Replacing the long-range repulsion in the anion of pyrazine by a short-range lower bound

The neutral parent is C₄H₄N₂, with the SMILES c1cnccn1. Its six heavy atoms, numbered in that order, have one π orbital each, and the six bonds are 1–2–3–4–5–6 and 1–6. The Hamiltonian is H = −t Σ hᵢⱼ + Σ εᵢnᵢ + U Σ nᵢ↑nᵢ↓ + Σ Vᵢⱼ(nᵢ − 1)(nⱼ − 1), where hᵢⱼ = Σσ (c†ᵢσ cⱼσ + h.c.) hops along a bond. Here t = 2.4 eV and U = 8 eV. The site energy εᵢ is −2 eV on nitrogens 3 and 6, and 0 elsewhere. The geometry is idealized as flat, with bonds of 1.4 Å and regular rings. The last sum has each pair of atoms once. At r Å apart, Vᵢⱼ is the screened form U/(2√(1 + 0.6117r²)) rounded to 0.01 eV, which at the shortest distances gives 2.70 eV at 1.40 Å, 1.87 eV at 2.42 Å and 1.66 eV at 2.80 Å.

E₀ is the lowest energy of this finite Pariser–Parr–Pople model with seven π electrons. How much of the repulsion can a short-range model keep, while staying below it as an operator?

Bounds are rounded outwards (lower ones down, upper ones up), and the uniform repulsion W is rounded down. Errors come from the printed numbers.

Up to one-body terms the repulsion is ½Σᵢⱼ Vᵢⱼnᵢnⱼ, with Vᵢᵢ = U. Its rows for inequivalent atoms are:
atom 1: 8.00, 2.70, 1.87, 1.66, 1.87, 2.70
atom 3: 1.87, 2.70, 8.00, 2.70, 1.87, 1.66

Put xᵢ = nᵢ − ρᵢ, with ρ = (1.05, 1.05, 1.4, 1.05, 1.05, 1.4) rounded from the symmetry-averaged density of H's numerical ground state, so that Σxᵢ = 0; all eigenvalues below are on such neutral vectors. If V − W is positive semidefinite on them, dropping ½x·(V − W)x can only lower the energy. This is Onsager's argument, and it leaves the repulsion W and a one-body potential. The simpler model's ground state, tried in the full H, also gives an upper bound. A uniform on-site W can be as large as V's least eigenvalue, 4.680 eV, whose charge pattern is (0.41, −0.41, 0.41, −0.41, 0.41, −0.41). With W = 4.68 eV, the dropped term's mean in H's numerical ground state is spread over V's eigenvectors as follows.

eigenvalue v | ⟨x²⟩ along it | ½(v − 4.68)⟨x²⟩
4.680 | 0.6165 | 0.000
5.090 (2 modes together) | 0.9374 | 0.192
7.170 (2 modes together) | 0.4670 | 0.581

A small semidefinite program then chooses a W that is positive semidefinite on neutral vectors and makes that mean nearly least, and V − W ⪰ 0 is checked exactly after rounding. An on-site W tuned in the same way gave about the same mean as the uniform one, and is left out. The table has one entry of each symmetry class where W isn't 0.

atom or pair | V | W up to one bond
1 | 8.00 | 6.13
3 | 8.00 | 6.13
1–2 | 2.70 | 1.04
1–6 | 2.70 | 1.04

Each interacting model's energy is certified by Cholesky factorization in every spin sector, in about 0.02 s. The best determinant found gives −9.009 eV, which is 0.937 eV above the last row's upper bound. Errors are measured from that bound, as shares of this correlation energy.

W | largest eigenvalue of V − W | dropped term's mean in H's state | Σ⟨nᵢ↑nᵢ↓⟩ in the simpler model | E₀ ≥ | E₀ ≤ | lower bound's error
none (Hartree) | 7.17 | 5.502 | 2.01 | −16.393 | −8.880 | 688%
uniform on-site | 2.49 | 0.773 | 1.71 | −10.755 | −9.908 | 86%
up to one bond | 0.63 | 0.194 | 1.69 | −10.146 | −9.941 | 21%
all of V | 0.00 | 0.000 | 1.68 | −9.947 | −9.946 | –

Cutting V off in the fluctuations x, while keeping the one-body potential, isn't safe. Taking U alone or U and the bonds' Vᵢⱼ as W leaves least eigenvalues of −3.32 and −3.53 eV in V − W, and gives energies of about −7.597 and −9.783 eV, both above E₀.